Two electrons in BH₃⁶⁺, with neighbouring nuclei 0.8 bohr apart

Nuclei of charges 5, 1, 1 and 1 are fixed with the last three 0.8 bohr from the first, along x, −x and y. In atomic units and in the continuum, an electron has h = −∇²/2 − Σ Zₖ/rₖ. Bound the lowest level E of H = h₁ + h₂ + 1/r₁₂.

Final and intermediate bounds are rounded outwards (lower ones down, upper ones up). Gaps come from the printed bounds.

1. The united atom. Sharing the kinetic energy and the repulsion as 5/8, 1/8, 1/8, 1/8 makes H an average of ions of charge 8. Their bare ground state has ⟨r₁₂⟩ = 35/128, so Bazley's projection gives E ≥ −64 + min(128/35, 24) = −2112/35 ≥ −60.35.

2. The two lowest levels e₁ and e₂ of h. With K = (κ² − ∇²)/2, each 1/rₖ is K/κ on e^(−κrₖ) and at most K/(2κ) on its K-orthogonal complement (Coulomb Sturmians). In K's inner product their normalized overlap is S = (1 + κd)e^(−κd) at distance d. So h's nth level is at least −κ²/2 if Σ Zₖ + λₙ ≤ 2κ, where λₙ is the nth largest eigenvalue of SₖₗZₗ.
At κ = 6.52, S is at most 0.0338 (d = 0.8), 0.0053 (d = 0.8√2) and 0.0004 (d = 1.6), and λ₁ is at most the largest row sum with the weights 1, 0.042, 0.042, 0.042:
nucleus 1: 5 + 0.126·0.0338 ≤ 5.005
nuclei 2 and 3: 1 + (5·0.0338 + 0.042·0.0053 + 0.042·0.0004)/0.042 ≤ 5.030
nucleus 4: 1 + (5·0.0338 + 0.084·0.0053)/0.042 ≤ 5.035
As 8 + 5.035 ≤ 2·6.52, e₁ ≥ −6.52²/2 ≥ −21.26.
At κ = 4.54, S, rounded up by less than 0.001, is 0.123, 0.037 and 0.006, and by interlacing λ₂ is at most the largest absolute row sum after removing nucleus 1:
nuclei 2 and 3: 1 + 0.037 + 0.006 = 1.043
nucleus 4: 1 + 2·0.037 = 1.074
As 8 + 1.074 ≤ 2·4.54, e₂ ≥ −10.31. Without repulsion, E ≥ −2·21.26 = −42.52.

3. Projecting on the unknown orbital. With Δ = e₂ − e₁, the dipole sum rule limits each coordinate's variance in h's ground state to 1/(2Δ), so ⟨r₁₂⟩ ≤ √(3/Δ) for two electrons in it. Bazley's bound 2e₁ + min(√(Δ/3), Δ) rises with both levels, so their lower bounds may stand in.
E ≥ −2·21.26 + min(√(10.95/3), 10.95) ≥ −40.61.

4. A trial state. Put both electrons in e^(−s) at nucleus 1, with s = 4.7r. Its kinetic energy is (1/2)·4.7², its self-repulsion is (5/8)·4.7, and its potential is 4.7·v(s), with v = 1/s − (1/s + 1)e^(−2s).
Charge 5 at the centre: v = 1.
Charge 3 at distance 0.8: s = 3.76 and v ≥ 0.26527.
So E ≤ 4.7² − 9.4·(5 + 3·0.26527) + (5/8)·4.7 ≤ −29.45.

Result: −40.61 ≤ E ≤ −29.45. Relative to the trial state's total binding, 29.45, the gaps are 105% (united atom), 44.4% (no repulsion) and 37.9% (sum rule). A Gaussian basis gives e₁ ≈ −16.26 and e₂ ≈ −6.82 (uncertified), with which step 3 would give −30.75.

Second case. Nuclei of charges 5, 1, 1 and 1 are fixed with the last three 1.1 bohr from the first, along x, −x and y.

1. The united atom. As in the last case.

2. The two lowest levels e₁ and e₂ of h.
At κ = 6.51, S is at most 0.0064 (d = 1.1), 0.0005 (d = 1.1√2) and 0.0001 (d = 2.2), and λ₁ is at most the largest row sum with the weights 1, 0.01, 0.01, 0.01:
nucleus 1: 5 + 0.03·0.0064 ≤ 5.001
nuclei 2 and 3: 1 + (5·0.0064 + 0.01·0.0005 + 0.01·0.0001)/0.01 ≤ 4.201
nucleus 4: 1 + (5·0.0064 + 0.02·0.0005)/0.01 = 4.201
As 8 + 5.001 ≤ 2·6.51, e₁ ≥ −6.51²/2 ≥ −21.20.
At κ = 4.51, S, rounded up by less than 0.001, is 0.042, 0.008 and 0.001, and by interlacing λ₂ is at most the largest absolute row sum after removing nucleus 1:
nuclei 2 and 3: 1 + 0.008 + 0.001 = 1.009
nucleus 4: 1 + 2·0.008 = 1.016
As 8 + 1.016 ≤ 2·4.51, e₂ ≥ −10.18. Without repulsion, E ≥ −2·21.20 = −42.4.

3. Projecting on the unknown orbital.
E ≥ −2·21.20 + min(√(11.02/3), 11.02) ≥ −40.49.

4. A trial state. Put both electrons in e^(−s) at nucleus 1, with s = 4.7r. Its kinetic energy is (1/2)·4.7², its self-repulsion is (5/8)·4.7, and its potential is 4.7·v(s), with v = 1/s − (1/s + 1)e^(−2s).
Charge 5 at the centre: v = 1.
Charge 3 at distance 1.1: s = 5.17 and v ≥ 0.19338.
So E ≤ 4.7² − 9.4·(5 + 3·0.19338) + (5/8)·4.7 ≤ −27.42.

Result: −40.49 ≤ E ≤ −27.42. Relative to the trial state's total binding, 27.42, the gaps are 120% (united atom), 54.6% (no repulsion) and 47.7% (sum rule). A Gaussian basis gives e₁ ≈ −15.23 and e₂ ≈ −6.07 (uncertified), with which step 3 would give −28.71.

Third case. Nuclei of charges 5, 1, 1 and 1 are fixed with the last three 2 bohr from the first, along x, −x and y.

1. The united atom. As in the last case.

2. The two lowest levels e₁ and e₂ of h.
At κ = 6.51, S is at most 0.0001 (d = 2), 0.0001 (d = 2√2) and 0.0001 (d = 4), and λ₁ is at most the largest row sum with the weights 1, 0.01, 0.01, 0.01:
nucleus 1: 5 + 0.03·0.0001 ≤ 5.001
nuclei 2 and 3: 1 + (5·0.0001 + 0.01·0.0001 + 0.01·0.0001)/0.01 ≤ 1.051
nucleus 4: 1 + (5·0.0001 + 0.02·0.0001)/0.01 ≤ 1.051
As 8 + 5.001 ≤ 2·6.51, e₁ ≥ −6.51²/2 ≥ −21.20.
At κ = 4.51, S, rounded up by less than 0.001, is 0.002, 0.001 and 0.001, and by interlacing λ₂ is at most the largest absolute row sum after removing nucleus 1:
nuclei 2 and 3: 1 + 0.001 + 0.001 = 1.002
nucleus 4: 1 + 2·0.001 = 1.002
As 8 + 1.002 ≤ 2·4.51, e₂ ≥ −10.18. Without repulsion, E ≥ −2·21.20 = −42.4.

3. Projecting on the unknown orbital. As in the last case.

4. A trial state. Put both electrons in e^(−s) at nucleus 1, with s = 4.7r. Its kinetic energy is (1/2)·4.7², its self-repulsion is (5/8)·4.7, and its potential is 4.7·v(s), with v = 1/s − (1/s + 1)e^(−2s).
Charge 5 at the centre: v = 1.
Charge 3 at distance 2: s = 9.4 and v ≥ 0.10638.
So E ≤ 4.7² − 9.4·(5 + 3·0.10638) + (5/8)·4.7 ≤ −24.97.

Result: −40.49 ≤ E ≤ −24.97. Relative to the trial state's total binding, 24.97, the gaps are 142% (united atom), 69.8% (no repulsion) and 62.2% (sum rule). A Gaussian basis gives e₁ ≈ −14.00 and e₂ ≈ −4.79 (uncertified), with which step 3 would give −26.25.